Ground-state energy of soft matter in 4 dimensions with the contact repulsion max(0, 1 − r/2)³

Identical classical particles lie in 4 dimensions at mean density 1, with the pair energy v(r) = max(0, 1 − r/2)³. They may coincide. Bound e₀, the infimum of the energy per particle e over all periodic configurations, with any cell and any number of particles in it.

Bounds are rounded outwards (lower ones down, upper ones up). Unless stated otherwise, gaps come from the printed bounds.

Poisson summation gives, for any smooth and rapidly falling radial h,
e = [ĥ(0) − h(0)]/2 + ½ Σ n (v − h)(r) + ½ Σ m ĥ(k),
where n is the mean number of partners at distance r, m ≥ 0 is the Bragg intensity at |k| > 0 (1 for each reciprocal vector of a lattice), and transforms use exp(−2πik·x). The first term is Cohn and Kumar's bound if h ≤ v and ĥ ≥ 0. Numerically v̂(0) = 2.256, and v̂ stays above −10⁻⁵ up to k = 4.

The best trial crystal from a wider scan, and four of its rivals, with each pair on a site costing v(0) = 1. Both v and e use the unrounded r, and e covers all shells, with the tail bounded.
crystal | per site | first three r (n) on other sites | v(r) | e, at most
ℤ⁴ | 1 | 1 (8), 1.414 (24), 1.732 (32) | 0.125, 0.0251, 0.00240 | 0.8400
A₄ | 1 | 1.156 (20), 1.636 (30), 2.003 (60) | 0.0750, 0.00605, 0 | 0.8410
D₄ | 1 | 1.189 (24), 1.682 (24), 2.06 (96) | 0.0666, 0.00403, 0 | 0.8479
A₄* | 2 | 1.301 (20), 1.593 (40), 2.057 (40) | 0.0427, 0.00843, 0 | 1.097
D₄ | 2 | 1.414 (48), 2 (48), 2.449 (192) | 0.0251, 0, 0 | 1.104

A certificate of degree 3. With x = 0.5πr² and y = πk²/0.5, the transform takes x, x², x³ times e⁻ˣ to 2 − y, 6 − 6y + y², 24 − 36y + 12y² − y³ times 0.5^(−2) e⁻ʸ. So
h = (0.51 + 0.0738x − 0.00194x² − 0.00527x³) e⁻ˣ has
ĥ = 0.5^(−2) (0.51948 + 0.12756y − 0.06518y² + 0.00527y³) e⁻ʸ.
Interval arithmetic proves h ≤ v and ĥ ≥ 0. It's nearly tight at r = 1.03 (v = 0.1141, h = 0.1140), r = 1.71 (v = 0.003049, h = 0.003010) and k = 1.07 (ĥ = 7.8×10⁻⁵). With ĥ(0) = 2.0779 it gives e₀ ≥ 0.783.

Higher degrees, verified in the same way, with the best of five widths. Gaps are relative to the correlation energy, 0.2880, by which the upper bound undercuts the 1.128 of uncorrelated particles. The shells (uncertified) are the first with a weight over 0.001 in the relaxed optimum, the cheapest n, m ≥ 0 that obey Poisson's formula to that degree. No configuration need have them.
degree | x/πr² | r (n) | k (m) | lower bound | gap | seconds (for that width)
3 | 0.5 | 1.026 (11.3), 1.711 (89) | 1.067 (19) | 0.7871 | 18% | 0.04
7 | 1 | 1.122 (17.8), 1.756 (73.6) | 0.968 (4.8), 1.372 (34.5) | 0.8203 | 6.8% | 0.05
15 | 0.8 | 1.118 (17.2), 1.524 (6.52), 1.768 (61.4) | 0.954 (4.16), 1.345 (31.7) | 0.8276 | 4.3% | 0.07
27 | 1 | 1.117 (17.1), 1.514 (6.04), 1.765 (61.2) | 0.954 (4.16), 1.345 (31.7) | 0.8278 | 4.2% | 0.1
41 | 1.5 | 1.117 (17.1), 1.514 (6.04), 1.765 (61.2) | 0.954 (4.16), 1.345 (31.7) | 0.8278 | 4.2% | 0.4
So 0.8278 ≤ e₀ ≤ 0.8400.

The gap, from unrounded values, shell by shell in the best trial state:
shell | n or m | share of gap
r = 1 | 8 | 15.3%
r = 1.414 | 24 | 1.8%
r = 1.732 | 32 | 0.2%
k = 1 | 8 | 10.9%
k = 1.414 | 24 | 12.9%
k = 1.732 | 32 | 44.0%
Farther shells supply 14.9%.

The last h also proves e₀ ≥ 1.07829ρ − 0.25049 at every density ρ.